Is BrCP linear or bent?

Let ρ be the departure of the Br–C–P angle of BrCP from 180°, in radians, and model the bend as motion in a whole plane with radius ρ. In cm⁻¹,

H = −2.25∇² + V, V = 8305ρ² + 378ρ⁴.

V was fitted to CCSD(T)/def2-TZVPP energies along a relaxed scan to ρ = 0.8 (rms error under 0.5 cm⁻¹), and K = 2.25 comes from the mass-weighted length of that path's inner part; the rounded numbers define H. Its levels E(n, ℓ) have n radial nodes and angular momentum ℓ. Bound γ = 1 − 4[E(0,1) − E(0,0)]/[E(1,0) − E(0,0)], which is −1 for a harmonic linear molecule and +1 for a rigidly bent one. All claims are about this model, not about experiment.

Bounds, including derived ones, are rounded outwards (lower ones down, upper ones up). Slacks come from the printed numbers.

V is lowest at 180°, with harmonic quantum 2√(2.25·8305) = 273.4. Put t = ρ². The uncertainty relation in sector ℓ is ⟨−∇²⟩⟨t⟩ ≥ (ℓ + 1)², so a line under V(t) gives a bound. V exceeds its tangent at t = b by 378(t − b)². For ℓ = 0, b = 0.02 gives −0.151 + 2√(2.25·8320.12), so E(0,0) ≥ 273.49. For ℓ = 1, b = 0.03 gives −0.340 + 4√(2.25·8327.68), so E(0,1) ≥ 547.19. For ℓ = 2, b = 0.05 gives −0.945 + 6√(2.25·8342.8), so E(0,2) ≥ 821.10.

From above, the radial function ρ^p exp(−kt) has ⟨tʲ⟩ = (p + 1)…(p + j)/(2k)ʲ and kinetic energy 2Kk(1 + ℓ²/p), or 2Kk at ℓ = 0. For ℓ = 0, p = 0 and k = 30.4 give kinetic energy 136.80000 and ⟨V⟩ = 136.59539 + 0.20451, so E(0,0) ≤ 273.6000. For ℓ = 1, p = 1 and k = 30.4 give kinetic energy 273.60000 and ⟨V⟩ = 273.19079 + 0.61353, so E(0,1) ≤ 547.4044. For ℓ = 2, p = 2 and k = 30.5 give kinetic energy 411.75000 and ⟨V⟩ = 408.44262 + 1.21903, so E(0,2) ≤ 821.4117.

Barta's bound, the least local energy Hψ/ψ of a nodeless radial function, can follow the shape of V. The function exp(−30.98756t)(1 + 1.2t)^0.49 has local energy

(273.596 + 657.132t + 364.222t² + 421.834t³ + 544.32t⁴)/(1 + 1.2t)²,

which dips to 273.59604 at t = 0 and 273.59599 at t = 0.033. The table gives its minimum, checked by Sturm's theorem, and each bound's slack, which is its distance to the opposite bound in the last row of the final table, relative to the zero-point energy 273.6.

ℓ | Barta's function | bound | slack | slack of the tangent | slack from above
0 | exp(−30.98756t)(1 + 1.2t)^0.49 | 273.5959 | 0.0014% | 0.040% | 7.7×10⁻⁵%
1 | ρ exp(−31.36772t)(1 + 0.736t)^1.3 | 547.3965 | 0.0026% | 0.078% | 0.00030%
2 | ρ² exp(−31.8074t)(1 + 0.513t)^2.7 | 821.400 | 0.0040% | 0.11% | 0.00027%

E(1,0) has a node, so Barta's bound does not reach it. Write V = −2.069928 + 8360.944ρ² + 378(ρ² − 0.074)², and replace the square of R = ρ² − 0.074 by RPR ≤ R², where P projects on N states of the oscillator in front, as Bazley and Fox do. That lowers every level and leaves a finite matrix. With Ritz values from above, in N + 1 states:

N | E(0,0) | E(0,1) | E(0,2) | E(1,0) | γ | time
1 | [273.49, 273.60] | [547.20, 547.41] | [821.10, 821.42] | [820.97, 821.62] | [−1.0018, −0.9966] | 10 ms
2 | [273.59979, 273.59980] | [547.40359, 547.40360] | [821.41096, 821.41097] | [821.20, 821.62] | [−1.0001, −0.9984] | 10 ms
3 | [273.59979, 273.59980] | [547.40359, 547.40360] | [821.41096, 821.41097] | [821.61475, 821.61476] | [−0.998514, −0.998513] | 10 ms

So in this model BrCP is close to the linear limit. E(1,0) − E(0,2), which is zero for an oscillator, lies in [0.20378, 0.20380]; first order in 378ρ⁴ gives 2·378·2.25/8305 = 0.205.

Gaps and ratios use the printed bounds unless stated. Intermediate decimals and uncertified values are each rounded from full precision. The verdict uses the row N = 3.